Bose–Hubbard model on the square lattice at fixed chemical potential: moment bootstrap

Each site of the infinite square lattice holds any number of bosons, n = b†b. A site has 4 neighbours.
H = −Σ_⟨ij⟩ (b_i†b_j + h.c.) + 5 Σ n_i(n_i − 1) − 9 Σ n_i.
Bound e, the lowest energy per site over all particle numbers.

Bounds and proved ranges are rounded outwards (lower ends down, upper ends up). Gaps come from the rounded bounds.

For a first lower bound, dropping (b_i − b_j)†(b_i − b_j) ≥ 0 from every bond leaves 5n(n − 1) − 13n on each site. For n = 0, 1, 2, … this convex function starts 0, −13, −16, −9, 8, so e ≥ −16.

Trial states give the upper bounds −12.094 from a mean-field product with ⟨n⟩ = 1.64 and |⟨b⟩| = 1.12; −12.172 from a product of clusters of 4 sites.

The bootstrap works with the moments of a large periodic lattice's ground state, which stays a ground state when averaged over the space group, complex conjugation and the global phase. Let 1 be a neighbour of site 0, and average over the choices. Then
e = −9⟨n⟩ + 5⟨b†²b²⟩ − 4⟨b₀†b₁⟩.
Minimizing this under constraints that the ground state obeys gives a lower bound. For any operators O, the matrix ⟨O†O′⟩ is positive (positivity), and ⟨[H, O]⟩ = 0 (stationarity). As no O can lower the energy, the matrix G(O, O′) = ½⟨O†[H, O′] + O′†[H, O]⟩ is positive too (stability). For example,
G(b, b) = 9⟨n⟩ − 10⟨b†²b²⟩ + 4⟨b₀†b₁⟩
G(b†, b†) = −9 + 11⟨n⟩ + 10⟨b†²b²⟩ − 4⟨b₀†b₁⟩
G(n, n) = 4⟨b₀†b₁⟩
G(b², b²) = 8⟨b†²b²⟩ − 20⟨b†³b³⟩ + 8⟨b₀†²b₀b₁⟩
G(b†b², b†b²) = −⟨b†²b²⟩ − 21⟨b†³b³⟩ − 10⟨b†⁴b⁴⟩ + 8⟨b₀†²b₀b₁⟩ + 4⟨b₀†³b₀²b₁⟩
G(b†², b†²) = −16 + 88⟨n⟩ + 112⟨b†²b²⟩ + 20⟨b†³b³⟩ − 16⟨b₀†b₁⟩ − 8⟨b₀†²b₀b₁⟩
G(b, b†b²) = −⟨b†²b²⟩ − 10⟨b†³b³⟩ + 4⟨b₀†²b₀b₁⟩

The first rung is positivity for the operators 1, b₀², b₀³, and b, b† and n on site 0 and its 4 neighbours. Later rungs add stationarity and stability, which grow with the moments in use, and these groups of operators with their adjoints (not counting any that the first rung has):
hops (8 operators): b_i†b_j, n_j on bonds at site 0
far (40 operators): b within three steps
two-step (28 operators): b_i†b_k for two-step paths that contain site 0
cubics (42 operators): b_i, n_i b_i, n_i b_j, b_i†b_j² on the hops' bonds
pairs (17 operators): b_i², b_i b_j there
quartics (25 operators): b_i†²b_i², b_i†²b_i b_j, n_i n_j there
integers: ⟨O†(n₀ − m)(n₀ − m − 1)O′⟩ is positive, for m = 0…3 and O of degree 2 or less
Each dual certificate is checked in interval arithmetic. Its residual is controlled by a priori bounds ⟨b†ᵏbᵏ⟩ ≤ 2.3, 3.0, 2.8, 2.0, … for k = 1, 2, …, which follow from G(bᵏ, bᵏ) ≥ 0.

Each row keeps the earlier constraints. Where there was a choice, the first column shows the gap that each candidate would leave, and the best was taken. Gaps to −12.172 are relative to the size of the best trial state's hopping energy, which is 5.09.
gap if added | added | moments | largest matrix | e ≥ | gap | seconds (other candidates excluded)
– | first rung | 9 | 6 | −16.201 | 79% | 0.03
– | stationarity and stability | 14 | 6 | −16.201 | 79% | 0.03
hops 19%, far 79%, two-step 43%, cubics 27%, pairs 79%, quartics 55%, integers 75% | hops | 51 | 14 | −13.123 | 19% | 0.05
far 19%, two-step 14%, cubics 14%, pairs 15%, quartics 11%, integers 19% | quartics | 124 | 39 | −12.738 | 11% | 0.1
far 11%, two-step 8.2%, cubics 10%, pairs 11%, integers 10% | two-step | 254 | 67 | −12.588 | 8.2% | 0.4
far 8.0%, cubics 7.5%, pairs 8.2%, integers 7.8% | cubics | 377 | 67 | −12.552 | 7.5% | 0.7
far 5.9%, pairs 7.4%, integers 7.0% | far | 580 | 67 | −12.474 | 5.9% | 1
pairs 5.9%, integers 5.6% | integers | 592 | 67 | −12.458 | 5.6% | 2
– | pairs | 592 | 67 | −12.458 | 5.6% | 2
The last rung has 66 stationarity equations. Its gap is 12% without stability, 8.6% without quartics, 7.8% without hops, 7.6% without cubics, 7.1% without two-step, 6.9% without far, 5.9% without integers, 5.9% without stationarity and still 5.6% without pairs.

Some optimal moments of the first and last rungs follow. They are uncertified, and quantities at an optimum use their unrounded values. Extremizing a moment on the last rung, with the energy held below the best trial state's, proves a range for it. A dash marks a first-rung moment that isn't in e.
moment | first rung | last rung | proved range
⟨n⟩ | 1.80 | 1.66 | 1.52 to 1.78
⟨b†²b²⟩ | 1.44 | 1.53 | 1.21 to 1.84
⟨b₀†b₁⟩ | 1.80 | 1.30 | 1.11 to 1.40
⟨n₀n₁⟩ | – | 2.67 | 2.23 to 3.08
⟨b†³b³⟩ | – | 0.55 | 0.32 to 0.76
At the last optimum, G(b, b†b²)² ≤ G(b, b) G(b†b², b†b²) reads 0.452² ≤ 4.81 × 2.44. The density is strictly between 1 and 2, which excludes a Mott insulator of integer filling. In all, −12.458 ≤ e ≤ −12.172. Fitted to the last rung's moments, the operator A ≈ b₀ + 1.06n₀b₀ − 0.55 Σ_j b_j + 0.13n₀ Σ_j b_j − 0.19 Σ_j n_j b_j has ⟨A†A⟩ = 0.027 before rounding, against 1.7 for its first term alone, so its square is a nearly tight constraint.

With stationarity, stability, hops, quartics and two-step added, at other chemical potentials:
coefficient of Σ n | e ≥ | trial state's e | ⟨n⟩
−4 | −5.60 | −5.26 | 0.85 to 1.30
−13/2 | −8.75 | −8.39 | 1.12 to 1.57
−23/2 | −17.07 | −16.61 | 1.65 to 2.09
−14 | −22.20 | −21.71 | 1.92 to 2.34